Bottom of the lowest band, from local energies, in a one-dimensional lattice without a centre of inversion

A particle in the infinite continuum has H = −∇² + V, where

V = 2 C₁ + 2.5 C₂ + 1.5 C₃ + 1.5 C₄
C₁ = cos 2x
C₂ = sin 2x
C₃ = cos 3x
C₄ = sin 3x

Here x is the position times the lattice's wave number b, and energies are in units of ħ²b²/2m. Bound the least energy E₀, which is measured from V's mean.

Bounds are rounded outwards (lower ones down, upper ones up). Percentages come from the printed numbers.

Term by term V ≥ −(2×1 + 2.5×1 + 1.5×1 + 1.5×1) = −7.5, and subdividing the cell proves V ≥ v = −4.9. To improve on E₀ ≥ −4.9, write H = (∇ + ∇S)†·(∇ + ∇S) + ε, with S real and periodic. Here ε = V + ∇²S − |∇S|² is the local energy of exp(−S). The first term is nonnegative and annihilates exp(−S), so min ε ≤ E₀ ≤ max ε (Barta).

Build S from C₁, C₂, C₃ and C₄. Each symmetrized wave C below has −∇²C = tC, so its coefficient in ∇Cᵢ·∇Cⱼ is that in CᵢCⱼ times (tᵢ + tⱼ − t)/2.

wave | t | size at most
C₁ | 4 | 1
C₂ | 4 | 1
C₃ | 9 | 1
C₄ | 9 | 1
C₅ = cos x | 1 | 1
C₆ = sin x | 1 | 1
C₇ = cos 4x | 16 | 1
C₈ = sin 4x | 16 | 1
C₉ = cos 5x | 25 | 1
C₁₀ = sin 5x | 25 | 1
C₁₁ = cos 6x | 36 | 1
C₁₂ = sin 6x | 36 | 1

C₁² = 1/2 + (1/2) C₇, so |∇C₁|² = 2 − 2 C₇
C₁C₂ = (1/2) C₈, so ∇C₁·∇C₂ = −2 C₈
C₁C₃ = (1/2) C₅ + (1/2) C₉, so ∇C₁·∇C₃ = 3 C₅ − 3 C₉
C₁C₄ = (1/2) C₆ + (1/2) C₁₀, so ∇C₁·∇C₄ = 3 C₆ − 3 C₁₀
C₂² = 1/2 − (1/2) C₇, so |∇C₂|² = 2 + 2 C₇
C₂C₃ = −(1/2) C₆ + (1/2) C₁₀, so ∇C₂·∇C₃ = −3 C₆ − 3 C₁₀
C₂C₄ = (1/2) C₅ − (1/2) C₉, so ∇C₂·∇C₄ = 3 C₅ + 3 C₉
C₃² = 1/2 + (1/2) C₁₁, so |∇C₃|² = 9/2 − (9/2) C₁₁
C₃C₄ = (1/2) C₁₂, so ∇C₃·∇C₄ = −(9/2) C₁₂
C₄² = 1/2 − (1/2) C₁₁, so |∇C₄|² = 9/2 + (9/2) C₁₁

For S = s₁C₁ + s₂C₂ + s₃C₃ + s₄C₄, ε has mean −2 s₁² − 2 s₂² − 4.5 s₃² − 4.5 s₄², and its terms include C₁ times 2 − 4 s₁, C₂ times 2.5 − 4 s₂, C₃ times 1.5 − 9 s₃ and C₄ times 1.5 − 9 s₄.

The coefficients 0.5, 0.625, 1/6 and 1/6 would make ∇²S cancel V. Tuned for a term-by-term estimate, S = 0.26 C₁ + 0.26 C₂ + 0.16 C₃ + 0.16 C₄ gives
ε = −0.5008 + 0.96 C₁ + 1.46 C₂ + 0.06 C₃ + 0.06 C₄ − 0.4992 C₅ + 0.2704 C₈ + 0.4992 C₁₀ + 0.2304 C₁₂.
The waves add up to at most 4.040 in size, so E₀ ≥ −4.55.

Tuned for the true minimum, S = 0.24 C₁ + 0.39 C₂ + 0.1 C₃ + 0.1 C₄ gives
ε = −0.5094 + 1.04 C₁ + 0.94 C₂ + 0.6 C₃ + 0.6 C₄ − 0.378 C₅ + 0.09 C₆ − 0.189 C₇ + 0.3744 C₈ − 0.09 C₉ + 0.378 C₁₀ + 0.09 C₁₂.
Subdivision proves −2.14 ≤ ε ≤ 2.2 everywhere.

Since min ε is concave in S, it can be maximized numerically, and then proved by subdivision. The listed waves join S in order of their terms' sizes in the last ε above. The shortfall is measured from the upper end of −1.590016 ≤ E₀ ≤ −1.590015, which Ritz's method and a Schur complement give in 53 fully symmetric functions (the ground state is positive, so it has that symmetry).

waves in S | rounded coefficients of C₁, C₂, C₃, C₄ | E₀ ≥ | relative shortfall | time
C₁, C₂, C₃ and C₄ | 0.25, 0.40, 0.10, 0.10 | −2.13 | 34% | 34 ms
+ C₅, C₁₀ | 0.41, 0.48, 0.085, 0.12 | −1.78 | 12% | 19 ms
+ C₆, C₇, C₈ | 0.37, 0.44, 0.036, 0.10 | −1.661 | 4.5% | 57 ms
+ C₉, C₁₁, C₁₂ | 0.37, 0.45, 0.005, 0.13 | −1.606 | 1.0% | 52 ms
+ 12 more from the previous row's ε | 0.35, 0.45, −0.008, 0.14 | −1.59044 | 0.027% | 0.1 s

The dual of the first row minimizes the energy over densities subject only to the uncertainty relation ⟨−∇²⟩ ≥ 4 ⟨C₁⟩²/⟨2 − 2 C₇⟩ and those for other mixtures of C₁, C₂, C₃ and C₄. These means are uncertified:

mean of | relaxed density | ground state
C₁ | −0.26 | −0.24
C₂ | −0.61 | −0.64
C₃ | −0.45 | −0.43
C₄ | −0.20 | −0.13
−∇² | 0.91 | 1.3

Second-order perturbation theory gives −2²×(1/2)/4 − 2.5²×(1/2)/4 − 1.5²×(1/2)/9 − 1.5²×(1/2)/9 ≈ −1.531, which is provably too high, by about 3.7% of |E₀|.